One proton and three neutrons in the 0h11/2 shell with a delta force: bounds on the lowest T = 1 level

One proton and three neutrons occupy one j = 11/2 orbit, a finite basis of 24 states. In MeV,
H = −2 n₀ − 2.04 n₁ − 0.49 n₂ − 0.85 n₃ − 0.26 n₄ − 0.64 n₅ − 0.16 n₆ − 0.61 n₇ − 0.11 n₈ − 0.71 n₉ − 0.06 n₁₀ − 1.32 n₁₁,
where n_J counts the pairs of angular momentum J = 0, …, 11 (isospin 1 for even J, 0 for odd). The pair energies are those of an attractive contact force whose spin-triplet strength is 2 times its singlet strength, scaled and rounded. Bound E, the lowest of the 125 levels with isospin T = 1 and any total spin I.

After allowing for any numerical error, bounds are rounded outwards (lower ones down, upper ones up), and the certificate's collected terms down. Gaps and percentages come from the printed numbers.

⟨H⟩ depends only on the mean n_J ≥ 0, so minimizing it under any conditions that every state obeys bounds E from below. There are 4·3/2 = 6 pairs, so E ≥ 6·(−2.04) = −12.24. Written as a sum over pairs, T² fixes Y = n₀ + n₂ + n₄ + n₆ + n₈ + n₁₀ at T(T + 1)/2 + 3·4·2/8 = 4. These sum rules give −12.08, at n₀ = 4 and n₁ = 2.

The square of the rank-k multipole operator (k = 1, …, 11) can't be negative. Recoupled into pairs, it is G_k = 4 + 2 Σ R_k(J) n_J ≥ 0, with R_k(J) = −12(−1)^J{11/2 11/2 J; 11/2 11/2 k} (a 6j symbol). The isovector one (k ≥ 1) is G′_k = 12 + 2 (Σ_(J even) − 3 Σ_(J odd)) R_k(J) n_J ≥ 0. The SO(5) quasi-spin Casimir gives n₀ = [(4 − v)(26 − v)/4 + t(t + 1) − 2]/12 at seniority v and reduced isospin t. State counting allows (v, t) = (2, 1), (2, 0) and (4, 1), with n₀ = 1, 5/6 and 0, so n₀ ≤ 1.

Of these 23 inequalities the minimum violates eight. Each step imposes the violated one that raises the bound most. Only the closest runners-up are named, and bounds come from the unrounded minima.
1. Imposing n₀ ≤ 1 gives E ≥ −7.55, at n₀ = 1, n₁ = 2 and n₂ = 3. In its place, G₅ (which was −6.3) would give −8.33, G₃ (which was −7.3) would give −9.03 and G₇ (which was −4.9) would give −9.54.
2. G₁ = 4 − (286 n₀ + 278 n₁ + 262 n₂ + 238 n₃ + 206 n₄ + 166 n₅ + 118 n₆ + 62 n₇ − 2 n₈ − 74 n₉ − 154 n₁₀ − 242 n₁₁)/143 is −96/13 there. Imposing G₁ ≥ 0 gives E ≥ −6.46, at n₀ = 1, n₁ = 2, n₂ = 6/13 and n₁₀ = 33/13. In its place, G₃ (which was −4.5) would give −6.82, G′₁₁ (which was −3.8) would give −7.02 and G₅ (which was −0.28) would give −7.47.
3. G₃ = 4 − (6006 n₀ + 4998 n₁ + 3198 n₂ + 1006 n₃ − 1058 n₄ − 2450 n₅ − 2730 n₆ − 1722 n₇ + 294 n₈ + 2358 n₉ + 2574 n₁₀ − 2178 n₁₁)/3003 is −4.00 there. Imposing G₃ ≥ 0 gives E ≥ −6.12, at n₀ = 1, n₁ ≈ 0.1238, n₂ ≈ 2.807, n₁₀ ≈ 0.1932 and n₁₁ ≈ 1.876. In its place, G₅ (which was −2.0) would give −6.29.
4. G₁₁ = 4 − (1352078 n₀ − 1144066 n₁ + 817190 n₂ − 490314 n₃ + 245157 n₄ − 100947 n₅ + 33649 n₆ − 8855 n₇ + 1771 n₈ − 253 n₉ + 23 n₁₀ − n₁₁)/676039 is −1.18 there. Imposing G₁₁ ≥ 0 gives E ≥ −6.12, at n₀ = 1, n₁ ≈ 0.417, n₂ ≈ 2.23, n₆ ≈ 0.329, n₁₀ ≈ 0.446 and n₁₁ ≈ 1.58. In its place, G′₁ (which was −3.7) would give −6.12.
Now all 23 hold. For a certificate, subtract the conditions with rounded multipliers, collect terms, and give all 6 pairs the lowest coefficient:
H ≥ H − 1.395 (1 − n₀) − 0.1391 G₁ − 0.09327 G₃ − 0.005046 G₁₁ − 1.493 (Y − 4)
≥ 3.627 − 1.624 n₀ − 1.623 n₁ − 1.623 n₂ − 0.591 n₃ − 1.584 n₄ − 0.556 n₅ − 1.623 n₆ − 0.604 n₇ − 1.596 n₈ − 0.709 n₉ − 1.623 n₁₀ − 1.624 n₁₁
≥ 3.627 − 6·1.624 ≥ −6.12.
Leaving out one group at a time, the linear program falls to −7.39 without seniority and to −7.02 without the odd-rank G_k, and can spare the G′_k or the even-rank G_k.

Trial states in this sector bound E from above. The best T = 1 vector in 158 determinants (10 ms), with n_J ≈ 0.74, 0.96, 0.39, 0.11, 0.43, 0.15, 0.62, 0.23, 0.82, 0.29, 1.00, 0.27, gives E ≤ −4.87. The best vector's excess of 1.25 MeV over −6.12 comes from the certificate's terms (multiplier times value in the unrounded state), led by 1.395·0.261 for (1 − n₀) (29%), 0.915·0.287 for n₉ (21%), 1.02·0.225 for n₇ (18%), 1.068·0.150 for n₅ (13%) and 1.033·0.105 for n₃ (9%).

For O of the form a†a†a† (T1) or a†a†a (T2), the three-body terms of O†O + OO† ≥ 0 cancel, which leaves 61 matrix conditions on the n_J, of size ≤ 12. Step 4 violates 13, above all T2 at rank 13/2 and isospin 1/2. That one implies −35 n₀ + 108 n₁ − 17 n₂ + 140 n₃ + 14 n₄ + 63 n₅ + 22 n₆ + 39 n₇ + 26 n₈ + 30 n₉ + 30 n₁₀ − 20 n₁₁ ≥ 0, where step 4 has −39, and this cut alone gives −6.11. With all 61, a minimum (uncertified) has n_J ≈ 1.00, 0.62, 1.57, 0.00, 0.42, 0.00, 0.32, 0.00, 0.15, 0.00, 0.55, 1.38.
conditions | E ≥ | gap | time
sum rules | −12.08 | 315% | <1 ms
linear program | −6.12 | 55% | 2 ms
+ T1 | −6.12 | 55% | 30 ms
+ T2 | −6.07 | 52% | 90 ms
Gaps to the upper bound are shares of the 2.29 MeV of binding below −2.58, the mean energy of all T = 1 states. So −6.07 ≤ E ≤ −4.87 MeV, with the lower bound from the T2 row, whose own certificate isn't printed.

With one proton, other numbers of neutrons and the least isospin that each allows, the two lower bounds and the upper one are:
neutrons | levels | linear program | + T1, T2 | E ≤
1 | 6 | −2.04 | −2.04 | −2.03
2 | 36 | −4.85 | −4.78 | −3.92
3 | 125 | −6.12 | −6.07 | −4.87
4 | 285 | −8.63 | −8.56 | −7.02
5 | 462 | −9.89 | −9.79 | −7.86
The second difference E(2) + E(4) − 2E(3) is therefore between −3.60 and 1.20 MeV. Its sign is left open.